Local energies for atoms coupled to cavities on a triangle with three tails

The bonds ⟨ij⟩ are 1–2, 1–3, 1–4, 2–3, 2–5, 3–6. N bosonic excitations hop by −Σ t(bᵢ†bⱼ + bⱼ†bᵢ). On sites 4, 5 and 6 a two-level atom holds at most one, at energy δ, and elsewhere a cavity holds any number, at energy 0. Enclose the lowest eigenvalue E₀ for
  (a) N = 3; t = 1 on 1–2, 1–3, 2–3 and 3 elsewhere; δ = −3
  (b) N = 3; t = 2 on 1–2, 1–3, 2–3 and 1 elsewhere; δ = −1

Bounds are rounded outwards (lower ones down, upper ones up). Percentages come from the rounded numbers as printed.

(a) Use the symmetric wavefunction ψ of the N positions, labelled by the sites' occupations. A hop from a site with n bosons then carries a factor n. No off-diagonal element is positive, so by Perron–Frobenius some ground state is nonnegative and has every symmetry. Up to the site permutations (1 2 3)(4 5 6) and (1 2)(4 5), the amplitudes (with their weights) are ψ₁ on 300000 (3), ψ₂ on 210000 (18), ψ₃ on 200100 (9), ψ₄ on 200010 (18), ψ₅ on 111000 (6), ψ₆ on 110100 (36), ψ₇ on 110001 (18), ψ₈ on 100110 (36), ψ₉ on 100011 (18), ψ₁₀ on 000111 (6). The weight w counts the configurations that share an amplitude, times N!/Π nᵢ!. H is symmetric for the squared norm Σ wψ², and ⟨H⟩ = Σ wψ(Hψ)/Σ wψ². On the amplitudes, H acts as
  (Hψ)₁ = −6ψ₂ − 9ψ₃
  (Hψ)₂ = −ψ₁ − 3ψ₂ − 3ψ₄ − 2ψ₅ − 6ψ₆
  (Hψ)₃ = −3ψ₁ − 3ψ₃ − 4ψ₆
  (Hψ)₄ = −3ψ₂ − 3ψ₄ − 2ψ₆ − 2ψ₇ − 6ψ₈
  (Hψ)₅ = −6ψ₂ − 9ψ₇
  (Hψ)₆ = −3ψ₂ − ψ₃ − ψ₄ − 4ψ₆ − ψ₇ − 3ψ₈
  (Hψ)₇ = −2ψ₄ − 3ψ₅ − 2ψ₆ − 3ψ₇ − 6ψ₉
  (Hψ)₈ = −3ψ₄ − 3ψ₆ − 7ψ₈ − ψ₉
  (Hψ)₉ = −6ψ₇ − 2ψ₈ − 6ψ₉ − 3ψ₁₀
  (Hψ)₁₀ = −9ψ₉ − 9ψ₁₀
The row sums are −15, −15, −10, −16, −15, −13, −16, −14, −17, −18, so E₀ ≥ −18 (Gershgorin).

For any positive ψ, the lowest level is a weighted average of the entry-by-entry ratios Hψ/ψ, as the overlap of ψ with that nonnegative ground state shows. So the least ratio is a lower bound (Barta), while ⟨H⟩ is an upper bound. ψ = (3, 3, 2, 3, 4, 3, 4, 3, 5, 6) gives Hψ = (−36, −47, −27, −50, −54, −39, −66, −44, −78, −99), with ratios of about −12, −15.67, −13.5, −16.67, −13.5, −13, −16.5, −14.67, −15.6, −16.5. The least gives E₀ ≥ −50/3 ≥ −16.6667, and ⟨H⟩ = (−324 − 2538 − 486 − 2700 − 1296 − 4212 − 4752 − 4752 − 7020 − 3564)/(27 + 162 + 36 + 162 + 96 + 324 + 288 + 324 + 450 + 216) ≤ −15.1769.

ψ = (5, 6, 3, 7, 9, 5, 11, 6, 14, 19) gives Hψ = (−63, −92, −44, −107, −135, −77, −168, −92, −219, −297), with ratios of about −12.6, −15.33, −14.67, −15.29, −15, −15.4, −15.27, −15.33, −15.64, −15.63. The least gives E₀ ≥ −219/14 ≥ −15.6429, and ⟨H⟩ = (−945 − 9936 − 1188 − 13482 − 7290 − 13860 − 33264 − 19872 − 55188 − 33858)/(75 + 648 + 81 + 882 + 486 + 900 + 2178 + 1296 + 3528 + 2166) ≤ −15.4316.

Hence −15.6429 ≤ E₀ ≤ −15.4316, a gap of 3.3% of the trial energy's depth below the best unsymmetrized configuration (at −9). Numerically (uncertified) E₀ ≈ −15.4462, so the lower bound has 93% of the slack.

(b) Now
  (Hψ)₁ = −12ψ₂ − 3ψ₃
  (Hψ)₂ = −2ψ₁ − 6ψ₂ − ψ₄ − 4ψ₅ − 2ψ₆
  (Hψ)₃ = −ψ₁ − ψ₃ − 8ψ₆
  (Hψ)₄ = −ψ₂ − ψ₄ − 4ψ₆ − 4ψ₇ − 2ψ₈
  (Hψ)₅ = −12ψ₂ − 3ψ₇
  (Hψ)₆ = −ψ₂ − 2ψ₃ − 2ψ₄ − 3ψ₆ − 2ψ₇ − ψ₈
  (Hψ)₇ = −4ψ₄ − ψ₅ − 4ψ₆ − ψ₇ − 2ψ₉
  (Hψ)₈ = −ψ₄ − ψ₆ − 4ψ₈ − 2ψ₉
  (Hψ)₉ = −2ψ₇ − 4ψ₈ − 2ψ₉ − ψ₁₀
  (Hψ)₁₀ = −3ψ₉ − 3ψ₁₀
The row sums are −15, −15, −10, −12, −15, −11, −12, −8, −9, −6, so E₀ ≥ −15.

ψ = (6, 6, 2, 2, 6, 2, 2, 1, 1, 1) gives Hψ = (−78, −78, −24, −26, −78, −25, −26, −10, −11, −6), with ratios −13, −13, −12, −13, −13, −12.5, −13, −10, −11, −6. The least gives E₀ ≥ −13, and ⟨H⟩ = (−1404 − 8424 − 432 − 936 − 2808 − 1800 − 936 − 360 − 198 − 36)/(108 + 648 + 36 + 72 + 216 + 144 + 72 + 36 + 18 + 6) = −2889/226 ≤ −12.7831.

ψ = (89, 89, 25, 27, 89, 26, 27, 8, 9, 3) gives Hψ = (−1143, −1147, −322, −344, −1149, −333, −346, −103, −107, −36), with ratios of about −12.84, −12.89, −12.88, −12.74, −12.91, −12.81, −12.81, −12.875, −11.89, −12. The least gives E₀ ≥ −1149/89 ≥ −12.9102, and ⟨H⟩ = (−305181 − 1837494 − 72450 − 167184 − 613566 − 311688 − 168156 − 29664 − 17334 − 648)/(23763 + 142578 + 5625 + 13122 + 47526 + 24336 + 13122 + 2304 + 1458 + 54) ≤ −12.8642.

Hence −12.9102 ≤ E₀ ≤ −12.8642, a gap of 0.47% of the trial energy's depth below the best unsymmetrized configuration (at −3). Numerically E₀ ≈ −12.8653, so the lower bound has 98% of the slack.